Bounds on the addition energy of an 11-site piece of the triangular lattice in the Hubbard model

The sites, with one orbital each, lie on a triangular grid:

   1   2           3
 4   5   6   7   8   9
          10      11

The 16 nearest-neighbour bonds are 1–2, 4–5–6–7–8–9, 1–4, 1–5, 2–5, 2–6, 3–8, 3–9, 6–10, 7–10, 8–11 and 9–11. The Hamiltonian is H = −t Σ hᵢⱼ + U Σ nᵢ↑nᵢ↓, where hᵢⱼ = Σσ (c†ᵢσ cⱼσ + h.c.) hops along a bond. Here t = 1 and U = 12, so energies are in units of t.

E(N) is the lowest energy of this finite lattice model with N electrons and any spin. We bound Δ = E(11) + E(9) − 2E(10).

Bounds are rounded outwards (lower ones down, upper ones up). Differences and percentages come from the printed numbers.

The one-electron levels are −3.1367, −2.6878, −1.7419, −0.2245, 0, 0.4764, 0.7185, 1.3456, 1.5376, 1.7129 and 2, so 10 free electrons close a shell below a gap of 0.4764. Site by site, the frontier orbitals are (0, 0, 0.71, 0, 0, 0, 0, 0, 0, 0, −0.71) at 0 and (0.28, 0.26, −0.13, −0.23, −0.17, −0.23, 0.43, 0.44, −0.38, −0.41, −0.13) at 0.4764.

energy | N = 9 | N = 10 | N = 11 | second difference
free electrons | −15.5818 | −15.5818 | −15.1054 | 0.4764
least interaction energy | 0 | 0 | 0 | 0
best determinant found (upper bounds) | −5.439 | −3.870 | −1.992 | 0.309
Lanczos vector (upper bounds) | −7.779 | −5.596 | −2.751 | 0.662

The Lanczos vectors have spins 1/2, 0 and 1/2. To prove Δ > 0, lower bounds on E(9) and E(11) must add up to more than 2×(−5.596) = −11.192. For each N we minimize ⟨H⟩ over moments for which ⟨A†B⟩ is a positive semidefinite matrix and ⟨A†(Σnᵢ − N)⟩ = 0, averaging over the symmetry (3↔11), and verify the dual solution in interval arithmetic. For N = 9 and 11 every multiplet has a member with total Sᶻ = ½, so that is fixed too. Rung 0 draws A and B from 1, cᵢσ, nᵢ, nᵢ↑nᵢ↓, cᵢ↑cᵢ↓ and the spins Sᵢ, and each later rung adds a family, all together with adjoints, spin-rotated images and i ↔ j.

rung | added | most moments | seconds | E(9) ≥ | E(10) ≥ | E(11) ≥ | Δ ≥ | Δ ≤
0 | – | 625 | 0.4 | −15.553 | −15.187 | −14.509 | −18.870 | 19.844
1 | nᵢ↓cᵢ↑ on the 11 sites | 899 | 0.9 | −9.455 | −7.336 | −4.509 | −2.772 | 4.142
2 | Sᶻᵢcⱼ↑ + S⁻ᵢcⱼ↓ on the 16 bonds | 2529 | 12 | −8.414 | −6.317 | −3.174 | −0.396 | 2.104

No rung decides the sign of Δ, which the trial states put at 0.662. The last brackets on the three energies are 0.635, 0.721 and 0.423 wide, which makes that on Δ 2.500 wide, or 378% of the trial states' |Δ|.

Rung 2 gives these bounds when it is told less about the sector.

rung 2 with | E(9) ≥ | E(10) ≥ | E(11) ≥ | Δ ≥ | Δ ≤
no condition on Sᶻ | −8.450 | −6.317 | −3.206 | −0.464 | 2.104
only ⟨Σnᵢ⟩ = N | −8.450 | −6.317 | −3.206 | −0.464 | 2.104

These are some of the last rung's uncertified moments, with the symmetry-averaged trial states' in brackets.

moment | N = 9 | N = 10 | N = 11
⟨n₁⟩ | 0.816 (0.894) | 0.922 (0.934) | 1.002 (1.003)
⟨n₂⟩ | 0.823 (0.839) | 0.904 (0.868) | 1.000 (0.997)
⟨n₃⟩ | 0.887 (0.855) | 0.957 (0.983) | 0.995 (0.996)
⟨n₄⟩ | 0.880 (0.916) | 0.941 (0.941) | 0.997 (0.996)
⟨n₅⟩ | 0.707 (0.726) | 0.829 (0.786) | 1.004 (1.003)
⟨n₆⟩ | 0.772 (0.770) | 0.847 (0.775) | 1.000 (1.000)
⟨n₇⟩ | 0.823 (0.854) | 0.888 (0.879) | 1.001 (1.004)
Σ⟨nᵢ↑nᵢ↓⟩ | 0.169 (0.176) | 0.210 (0.200) | 0.250 (0.211)

Around other electron numbers, rung 2 gives:

N | E(N) ≥ | E(N) ≤ | Δ ≥ | trial Δ | Δ ≤
6 | −11.335 | −11.082 | – | – | –
7 | −10.820 | −10.271 | −0.747 | 0.054 | 1.152
8 | −9.954 | −9.406 | −0.422 | 0.762 | 1.858
9 | −8.414 | −7.779 | −0.713 | 0.556 | 1.826
10 | −6.317 | −5.596 | −0.396 | 0.662 | 2.104
11 | −3.174 | −2.751 | 5.174 | 6.930 | 7.776
12 | 5.989 | 7.024 | −0.914 | 0.407 | 2.477
13 | 16.308 | 17.206 | −1.078 | 0.602 | 2.398
14 | 27.345 | 27.990 | – | – | –